A bulk exciton with Rashba coupling in both bands

In effective atomic units, H = ½p² + 0.25(σ_xp_y − σ_yp_x) − 0.2(τ_xp_y − τ_yp_x) − 1/r describes the relative motion at zero total momentum, with Pauli matrices σ and τ for the two carriers and no exchange. Enclose E, the lowest level with J_z = L_z + (σ_z + τ_z)/2 = 1 and odd parity in z, in the 3D continuum.

Bounds are rounded outwards (lower ones down, upper ones up), and each ε up to which W ≥ 0 is proved is rounded down. Gaps and percentages come from the printed numbers.

Without the attraction, H₀ has the lowest band ½p² − √((0.45p_y)² + (0.45p_x)²). Its minimum is at |p| = 0.45, where the energy is E₀ = −0.45²/2 = −0.10125.

Absorbing the coupling into a matrix gauge field costs at most (0.2025 + 0.2025)/2, so the diamagnetic inequality in z > 0 gives E ≥ −0.125 − 0.2025 = −0.3275. Giving 0.26p² to the attraction puts its lowest level in this sector, n = 2, at −0.125/0.52. Then the band of H₀ − 0.26p² starts at −0.45²/0.96 = −27/128. Together, E ≥ −0.4514. From above, the trial function r e^(−λr) with nℓ, m, spin = 2p, 0, ↑↑ has ⟨H⟩ = 0.5λ² − 0.5λ, and λ = 0.5 gives E ≤ −0.125.

To prove E ≥ ε, show that H − ε has no negative eigenvalue. For a share t of the kinetic energy, write H − ε = [t(p² + λ²)/2 − 1/r] + W. The bracket is diagonal in the Sturmians, which are Coulomb functions with the common exponent λ and ⟨1/r⟩ = 1. Its entries are tλn − 1, with n = radial nodes + ℓ + 1, so only the first few are negative. If W ≥ 0, then W ≥ WP(PWP)⁻¹PW for any projector P (Aronszajn), and with P on a few Sturmians that leaves a finite matrix. For one function φ, with w = ⟨s, Wφ⟩ on each Sturmian s, the determinant changes sign, so that one negative eigenvalue is lifted, if ⟨φ, Wφ⟩ + Σw²/(tλn − 1) < 0. Sturmians left out of a table have w = 0.

Take t = 0.46, λ = 0.8 and ε = −0.335. Then the band of H₀ − 0.23p² starts at −0.45²/1.08 = −0.1875. That is at least ε + tλ²/2 = −0.1878, so W ≥ 0. For the single Sturmian φ with nℓ, m, spin = 2p, 0, ↑↑,
  Wφ = [0.864/r + 0.015 + 0.25(σ_xp_y − σ_yp_x) − 0.2(τ_xp_y − τ_yp_x)]φ.
The table has each operator's element between s and φ at λ = 1. By scaling, w is their sum with the weights 0.015/0.8 = 0.01875, 0.25 and −0.2, plus 0.864 for s = φ.
s (nℓ, m, spin) | overlap | σ_xp_y − σ_yp_x | τ_xp_y − τ_yp_x | w | tλn − 1 | w²/(tλn − 1)
2p, 0, ↑↑ | 2 | 0 | 0 | 0.9015 | −0.264 | −3.078
3p, 0, ↑↑ | −1 | 0 | 0 | −0.01875 | 0.104 | 0.0034
3d, 1, ↑↓ | 0 | 0 | −√2 | 0.2828 | 0.104 | 0.7690
3d, 1, ↓↑ | 0 | −√2 | 0 | −0.3536 | 0.104 | 1.202
The last column and ⟨φ, Wφ⟩ = 0.9015 add up to −0.20 < 0. That lifts the bracket's only negative entry, so E ≥ −0.335.

Now P takes all Sturmians with n ≤ N. The upper bound is Rayleigh–Ritz's in the same shells, with its own λ, and both are checked in interval arithmetic.
N | functions | λ | t | lower | upper | gap/binding | seconds, given λ
2 | 1 | 0.8 | 0.46 | −0.335 | −0.12 | 1.5 | 0.008
3 | 4 | 0.75 | 0.41 | −0.287 | −0.191 | 0.68 | 0.008
4 | 9 | 0.75 | 0.35 | −0.259 | −0.229 | 0.21 | 0.008
6 | 25 | 0.75 | 0.328 | −0.24313 | −0.24125 | 0.013 | 0.01
8 | 49 | 0.75 | 0.326 | −0.242211 | −0.242119 | 6.5e-4 | 0.02
11 | 100 | 0.75 | 0.326 | −0.24217043 | −0.24216971 | 5.1e-6 | 0.03
15 | 196 | 0.75 | 0.32 | −0.24217016011 | −0.24217015932 | 5.6e-9 | 0.04
The binding energy obeys 0.14092015932 ≤ E₀ − E ≤ 0.14092016011, and relative gaps use its lower end. The earlier lower bounds fall short of the best upper one by 61% (diamagnetic inequality), 148% (shared kinetic energy) and 66% (one-function projection).

Perturbation theory from −1/8 adds −0.1025 (ℓ = 2) at second order. Its total, −0.2275, is above the best upper bound by 10% of the binding energy.

Keeping only the lowest angular momenta, at N = 8 and the same λ, with t searched afresh:
max ℓ | its weight in ψ at N = 15 (uncertified) | lower | upper
1 | 0.3439 | −0.337 | −0.12
2 | 0.3884 | −0.287 | −0.192
3 | 0.2014 | −0.258 | −0.232
4 | 0.0480 | −0.2464 | −0.2389
5 | 0.0145 | −0.24295 | −0.24148

At N = 8 and λ = 0.75, a small t leaves more Sturmians with tλn < 1, and a large t makes W ≥ 0 fail sooner:
t | 1/(tλ) | W ≥ 0 is proved up to ε = | lower
0.03 | 44.4 | −0.1129 | none found
0.08 | 16.7 | −0.1326 | none found
0.2 | 6.67 | −0.1829 | −0.24254
0.326 | 4.09 | −0.2420 | −0.242211
0.65 | 2.05 | −0.4721 | −0.473

The best Ritz function's moments (uncertified), with the first trial's in brackets, are ⟨1/r⟩ ≈ 0.251 (0.250), ⟨r⟩ ≈ 4.90 (5.00), ⟨σ_xp_y − σ_yp_x⟩ ≈ −0.521 (0), ⟨τ_xp_y − τ_yp_x⟩ ≈ 0.514 (0), ⟨σ_z⟩ ≈ 0.252 (1.00) and ⟨σ·τ⟩ ≈ −0.757 (1.00).

Other levels, bounded the same way:
sector | level | lower | upper | level − E ≥ | ≤
J_z = 0, even mirror parity, even in z | 1 | −0.50250 | −0.50249 | −0.26033 | −0.26031
J_z = 0, odd mirror parity, even in z | 1 | −0.67702 | −0.67701 | −0.43485 | −0.43483
J_z = 1, even in z | 1 | −0.60965 | −0.60963 | −0.36748 | −0.36745

Varying a factor on the coupling:
factor | E₀ | binding at least | at most
0.3 | −0.009113 | 0.12551 | 0.12552
0.7 | −0.04961 | 0.13215 | 0.13216
1 | −0.10125 | 0.14092 | 0.14093
1.4 | −0.1985 | 0.15276 | 0.15277